Bottom of the lowest band, from local energies, in a rectangular lattice with plane group p2mg

A particle in the infinite continuum has H = −∇² + V, where

V = 2 C₁ − 1.5 C₂
C₁ = cos y
C₂ = sin x sin 2y

The coordinates are the phases bᵢ·r of the cell's reciprocal basis, so ∇² = ∂x² + 0.75∂y², with energies in units of ħ²b₁²/2m. Reciprocal vectors G = (h, j) have integer entries, and |G|² = h² + 0.75j². Bound the least energy E₀, which is measured from V's mean.

Bounds are rounded outwards (lower ones down, upper ones up). Percentages come from the printed numbers.

Term by term V ≥ −(2×1 + 1.5×1) = −3.5, and subdividing the cell proves V ≥ v = −3.05. To improve on E₀ ≥ −3.05, write H = (∇ + ∇S)†·(∇ + ∇S) + ε, with S real and periodic. Here ε = V + ∇²S − |∇S|² is the local energy of exp(−S). The first term is nonnegative and annihilates exp(−S), so min ε ≤ E₀ ≤ max ε (Barta).

Build S from C₁ and C₂. Each symmetrized wave C below has −∇²C = tC, so its coefficient in ∇Cᵢ·∇Cⱼ is that in CᵢCⱼ times (tᵢ + tⱼ − t)/2.

wave | t | size at most
C₁ | 0.75 | 1
C₂ | 4 | 1
C₃ = sin x sin y | 1.75 | 1
C₄ = cos 2y | 3 | 1
C₅ = cos 2x | 4 | 1
C₆ = sin x sin 3y | 7.75 | 1
C₇ = cos 4y | 12 | 1
C₈ = cos 2x cos 4y | 16 | 1

C₁² = 1/2 + (1/2) C₄, so |∇C₁|² = 3/8 − (3/8) C₄
C₁C₂ = (1/2) C₃ + (1/2) C₆, so ∇C₁·∇C₂ = (3/4) C₃ − (3/4) C₆
C₂² = 1/4 − (1/4) C₅ − (1/4) C₇ + (1/4) C₈, so |∇C₂|² = 1 − (1/2) C₅ + (1/2) C₇ − C₈

For S = s₁C₁ + s₂C₂, ε has mean −0.375 s₁² − s₂², and its terms include C₁ times 2 − 0.75 s₁ and C₂ times −1.5 − 4 s₂.

The coefficients 8/3 and −0.375 would make ∇²S cancel V. Tuned for a term-by-term estimate, S = −0.37 C₂ gives
ε = −0.1369 + 2 C₁ − 0.02 C₂ + 0.06845 C₅ − 0.06845 C₇ + 0.1369 C₈.
The waves add up to at most 2.294 in size, so E₀ ≥ −2.44.

Tuned for the true minimum, S = 0.73 C₁ − 0.28 C₂ gives
ε = −0.2782375 + 1.4525 C₁ − 0.38 C₂ + 0.3066 C₃ + 0.1998375 C₄ + 0.0392 C₅ − 0.3066 C₆ − 0.0392 C₇ + 0.0784 C₈.
At (π/2, π), ε ≈ −1.69, and subdivision proves −1.70 ≤ ε ≤ 1.7 everywhere.

Since min ε is concave in S, it can be maximized numerically, and then proved by subdivision. The listed waves join S in order of their terms' sizes in the last ε above. The shortfall is measured from the upper end of −1.340550 ≤ E₀ ≤ −1.340549, which Ritz's method and a Schur complement give in 469 fully symmetric functions (the ground state is positive, so it has that symmetry).

waves in S | rounded coefficients of C₁, C₂ | E₀ ≥ | relative shortfall | time
C₁ and C₂ | 0.73, −0.28 | −1.70 | 27% | 23 ms
+ C₃, C₆ | 1.1, −0.27 | −1.50 | 12% | 36 ms
+ C₄, C₅, C₇, C₈ | 1.4, −0.22 | −1.409 | 5.1% | 91 ms
+ 8 more from the previous row's ε | 1.6, −0.20 | −1.352 | 0.85% | 0.3 s
+ 16 more from the previous row's ε | 1.7, −0.21 | −1.34136 | 0.060% | 2.3 s

Second-order perturbation theory gives −2²×(1/2)/0.75 − 1.5²×(1/4)/4 ≈ −2.807, which is provably too low, by about 109% of |E₀|.

Scale V by λ, and compare the first row's bound and relative shortfall with those of the Schur complement on the 6 functions of least t, which lowers λV among the rest to a floor proved afresh for each λ. Barta's bounds use the unrounded coefficients.

λ | E₀ at most | floor of λV | rounded coefficients in S | Barta | Schur
0.25 | −0.152818 | −0.763 | 0.36, −0.089 | −0.260 (70%) | −0.152868 (0.033%)
1 | −1.340549 | −3.05 | 0.73, −0.28 | −1.70 (27%) | −1.354 (1.0%)
4 | −7.89 | −12.2 | 1.4, −0.72 | −8.91 (13%) | −10.38 (32%)
16 | −39.3 | −48.8 | 2.6, −1.6 | −41.5 (5.6%) | −55.7 (42%)

Barta's bound is the higher only at λ = 4 and 16.